Driven two-mode Jaynes–Cummings model: sixth level of a sector

A doublet (σz = ±1, σ₊ = σ₋† = |↑⟩⟨↓|) couples to untruncated oscillators a and b. In units of a's quantum,
H = a†a + b†b + 0.5σz + 0.3(abσ₊ + a†b†σ₋) + (σ₊ + σ₋).
Enclose the sixth-lowest eigenvalue E among the states that H connects to |0,0,↓⟩ (no quanta in a, none in b).

Bounds are rounded outwards (lower ones down, upper ones up). Gaps come from the printed numbers.

abσ₊ annihilates |0,0,↓⟩, and σ₊ and a†b†σ₋ alternately generate |0,0,↓⟩, |0,0,↑⟩, |1,1,↓⟩, |1,1,↑⟩, |2,2,↓⟩, …. In this chain d(n) = ⟨n|H|n⟩ and β(n) = ⟨n−1|H|n⟩², counting sites from 0.
|j,j,↓⟩: d(2j) = j + j − 0.5 = 2j − 0.5, β(2j) = 0.09j².
|j,j,↑⟩: d(2j+1) = j + j + 0.5 = 2j + 0.5, β(2j+1) = 1.
Thus d = −0.5, 0.5, 1.5, 2.5, 3.5, 4.5, 5.5, 6.5, … and β = 0, 1, 0.09, 1, 0.36, 1, 0.81, 1, ….

For any weight q > 0, a link can lower the energy by at most qψ(n)² + (β/q)ψ(n−1)², by a completed square. So H ≥ diag R, with R(n) = d(n) − q(n) − β(n+1)/q(n+1) and q(0) = 0. For the tail, q(2j) = 0.5j and q(2j+1) = 1.25 give
R(2j) = 2j − 0.5 − 0.5j − 0.8 = 1.5j − 1.3,
R(2j+1) = 2j + 0.5 − 1.25 − 0.18(j+1) = 1.82j − 0.93.
Beyond site 10, R(n) ≥ R(12) = 7.7 ≥ x = 4.385, so there the pivots of H − x, eliminated inwards by p(n) = d(n) − x − β(n+1)/p(n+1), are at least q(n). From q(11) = 1.25, rounding down:
p(10): 5.115 − 1/1.25 → 4.315
p(9): 4.115 − 2.25/4.315 → 3.593
p(8): 3.115 − 1/3.593 → 2.836
p(7): 2.115 − 1.44/2.836 → 1.607
p(6): 1.115 − 1/1.607 → 0.492
p(5): 0.115 − 0.81/0.492 → −1.532
p(4): −0.885 + 1/1.532 → −0.233
p(3): −1.885 + 0.36/0.233 → −0.34
p(2): −2.885 + 1/0.34 → 0.056
p(1): −3.885 − 0.09/0.056 → −5.493
p(0): −4.885 + 1/5.493 → −4.703
With five negative pivots, Sylvester's law of inertia allows at most five levels below x, so E ≥ 4.385.

Cutting the chain after site 10 can only raise each level (Ritz). At x = 4.387, rounding up:
p(10): 5.113 → 5.113
p(9): 4.113 − 2.25/5.113 → 3.673
p(8): 3.113 − 1/3.673 → 2.841
p(7): 2.113 − 1.44/2.841 → 1.607
p(6): 1.113 − 1/1.607 → 0.491
p(5): 0.113 − 0.81/0.491 → −1.536
p(4): −0.887 + 1/1.536 → −0.235
p(3): −1.887 + 0.36/0.235 → −0.355
p(2): −2.887 + 1/0.355 → −0.07
p(1): −3.887 + 0.09/0.07 → −2.601
p(0): −4.887 + 1/2.601 → −4.502
Six are negative, so E < 4.387.

Likewise, with more digits and enough sites to converge, for levels 1 to 7:
level | uncoupled | lower | upper
1 | −0.5 | −1.1288 | −1.1287
2 | 0.5 | 0.7302 | 0.7303
3 | 1.5 | 1.2220 | 1.2221
4 | 2.5 | 2.5340 | 2.5341
5 | 3.5 | 3.3412 | 3.3413
6 | 4.5 | 4.3861 | 4.3862
7 | 5.5 | 5.3564 | 5.3565
Levels 2 and 3 stay at least 0.491 apart.

Levels 5 to 7 have the mean spacing D ≈ 1.01. Each row is a separate certificate, whose pivots keep more digits than the worked ones.
last site kept | lower (pivots) | upper (chain cut there) | gap/D | time
5 | 3.20 (tail) | 5.17 | 2.0 | 4 ms
6 | 4.29 | 4.64 | 0.35 | 4 ms
8 | 4.368 | 4.393 | 0.025 | 4 ms
9 | 4.3851 | 4.3870 | 0.0019 | 4 ms
11 | 4.3861409 | 4.3861475 | 6.5e-6 | 4 ms
13 | 4.3861450135 | 4.3861450224 | 8.8e-9 | 4 ms
(tail): set by the least R further out.

The uncertified eigenvector's largest weights are 39% on |3,3,↓⟩, 27% on |2,2,↓⟩ and 15% on |3,3,↑⟩, with ⟨a†a⟩ ≈ 2.55, ⟨b†b⟩ ≈ 2.55 and ⟨σz⟩ ≈ −0.382.